Testing whether energies add for a cosh-type well on the line

A particle on the line has H = −d²/dx² + V with V = 9 cosh²x − 60 sech⁴x (ħ²/2m = 1). E₀ is its lowest energy. The ground state has no node, so work among even states. Put y = sech²x ∈ (0, 1], so that y′ = −2y tanh x, tanh²x = 1 − y and V = 9/y − 60y². Let e₁ and e₂ be the corresponding energies with V replaced by V₁ = 9/y and by V₂ = −60y². Prove or refute the claim E₀ ≥ e₁ + e₂.

Bounds are rounded outwards (lower ones down, upper ones up). Percentages and bounds on e₁ + e₂ come from the rounded numbers as printed.

Adding the two Hamiltonians counts the kinetic energy twice, so the claim is not automatic. For real W(x), integrating ‖ψ′ + Wψ‖² by parts gives H = A†A + U, with A = d/dx + W and U = V + W′ − W². As A†A ≥ 0, H ≥ inf U, and a number lies under U if the difference can be written with no negative term.

For V₁. With W = a tanh x, U = 9/y − a² + (a² + a)y, and inf U is largest near a = 3.03. For W = 3 tanh x,
  W′ = 3y and W² = 9 − 9y
  U = 9/y − 9 + 12y
  y(U − 47/4) = 9 − 83y/4 + 12y² = 12(y − 83/96)² + 23/768 ≥ 0
so e₁ ≥ 47/4 = 11.75.

For V₂. With W = ay tanh x, U = −2ay + (−a² + 3a − 60)y² + a²y³, and inf U is largest near a = 9.75. For W = 10y tanh x,
  W′ = 30y² − 20y and W² = 100y² − 100y³
  U = −20y − 130y² + 100y³
  U + 203/4 = 203/4 − 20y − 130y² + 100y³ = 100y(y − 11/12)² + (160/3)(y − 749/768)² + 1267/55296 ≥ 0
so e₂ ≥ −203/4 = −50.75.

For V. The state ψ = (sech x)^a has ⟨yⁿ⁺¹⟩/⟨yⁿ⟩ = 2(a + n)/(2a + 2n + 1), and kinetic energy a²/(2a + 1). So ⟨H⟩ = a²/(2a + 1) + 9(2a − 1)/(2(a − 1)) − 240a(a + 1)/((2a + 1)(2a + 3)), which has a minimum near a = 10.4, and a = 10 gives E₀ ≤ 100/21 + 19/2 − 8800/161 = −39023/966 < −40.39.

So E₀ ≤ −40.39 < −39.00 ≤ e₁ + e₂, and the claim is false. Numerically (uncertified) e₁ ≈ 12.233, e₂ ≈ −49.903 and E₀ ≈ −40.404, so the sum is off by 26% of the zero-point energy (10.6).